Jaynes–Cummings–Hubbard model on the edge-centred diamond lattice at filling 1

Each site of the infinite edge-centred diamond lattice (a B site divides each bond of a diamond lattice of A sites) holds any number of photons a, and one two-level atom with lowering operator σ, so that n = a†a + σ†σ counts excitations. An A site (1/3 of all) has 4 neighbours, and a B site has 2 neighbours.
H = −Σ_⟨ij⟩ K_ij + Σ u_i, with K_ij = a_i†a_j + h.c. and u = −6σ†σ − 12(a†σ + σ†a).
Bound e, the lowest energy per site at mean density ⟨n⟩ = 1.

Bounds and percentage ranges are rounded outwards (lower ends down, upper ends up). Gaps and other percentages come from the printed numbers.

Anderson's bound writes H as a sum of overlapping cluster Hamiltonians h, each at least its lowest level. A chemical potential handles the density: replacing u by v = u + 10n shifts e by 10. Each h conserves N = Σ n, so small N can be diagonalized (levels at or near the minimum are rounded down, to certified floors). For the tail of large N, h is bounded by a sum of one-site floors, since ±K_ij ≤ n_i + n_j, and a tangent to the lower polariton, −3 − √(9 + 144n), gives u ≥ −49/4 − 4n.
A bond, from A to B, has h = −K₁₂ + ¼v₁ + ½v₂. For N = 0…5 the lowest levels are 0, −2.815, −4.2817, −3.788, −2.999, −2.033, and none is below −0.946 from there to N = 10. For whole n the floor is 0.5n − 3.0625 ≥ 0.49n − 3.0625 on A and 2n − 6.125 ≥ 0.49n − 6.125 on B, so h ≥ 0.49N − 9.1875, which is at least −3.7975 from N = 11 on. So e ≥ −10 + 4/3 × (−4.2817) ≥ −15.709.

Trial states bound e from above. The best Gutzwiller product of one-site states that was found has n = 1 on A, and n = 1 on B. On-site energy −15.369 and hopping 0 give e ≤ −15.369. Products of clusters of 2 and 1 sites, holding 1/4 of the bonds, give −15.401. Those of 4 sites, holding 9/16 of the bonds, give −15.443. A pair gas starts from n = 1 everywhere, each site in its lowest state, with energy −15.369. Exciting a bond to the normalized first-order correction to its two sites costs Δ = 10.54, with matrix element τ = 1.016. Let ψ be the square root of a distribution that excites disjoint bonds with weight y² each, y = 0.092. As ψ ≥ 0 and no off-diagonal element of H is positive, other hops can be dropped, and a bond that is excited with probability w adds at most w(Δ − 2τ/y). The monomer–dimer recursion gives w ≥ 0.008121. With 4/3 bonds per site that adds at most −0.125, so e ≤ −15.494.

In the table, a cluster's bonds first have equal weights within a class, each with its share of its ends. Then each u, n and bond gets its own weight. The chemical potential is optimized for every entry. Sectors up to the listed N (lower for a row's smaller clusters) are certified one by one, on symmetric states, which hold the lowest level by Perron–Frobenius. A star is all the bonds at one site. An asterisk means that the tail's floor is reached, so a higher N could do better. Gaps from the reweighted bounds to −15.494 are relative to T = 0.239, the size of the retained hopping energy in the pair gas.
clusters | sites | N ≤ | states in the largest sector | e ≥ (equal) | e ≥ (reweighted) | gap | seconds
bonds | 2 | 18 | 72 | −15.709 | −15.709 | 90% | 0.2
pairs of adjacent bonds | 3, 3 | 36 | 2629 | −15.616 | −15.589* | 40% | 7
stars | 5, 3 | 34 | 88371 | −15.571 | −15.553* | 25% | 60

For the stars, leaving the weights of n, of u or of the bonds unoptimized gives −15.563, −15.570 or −15.553. With all weights free, also making equivalent sites agree on every P(n) up to n = 4 gives −15.548. Thus −15.548 ≤ e ≤ −15.494, and the Gutzwiller bound is too high by 52% to 75% of T.

With the hopping scaled by s, using reweighted bonds:
s | e ≥ | Gutzwiller e ≤
1/4 | −15.392 | −15.369
1/2 | −15.456 | −15.369
3/4 | −15.563 | −15.369
5/4 | −15.893 | −15.376
3/2 | −16.111 (limited by the tail) | −15.483
2 | −16.652 (limited by the tail) | −15.947
As e is concave in s, the true hopping energy at s = 1 is at least (−16.652 + 15.494)/1 = −1.158 and at most (−15.494 + 15.392)/0.75 = −0.136.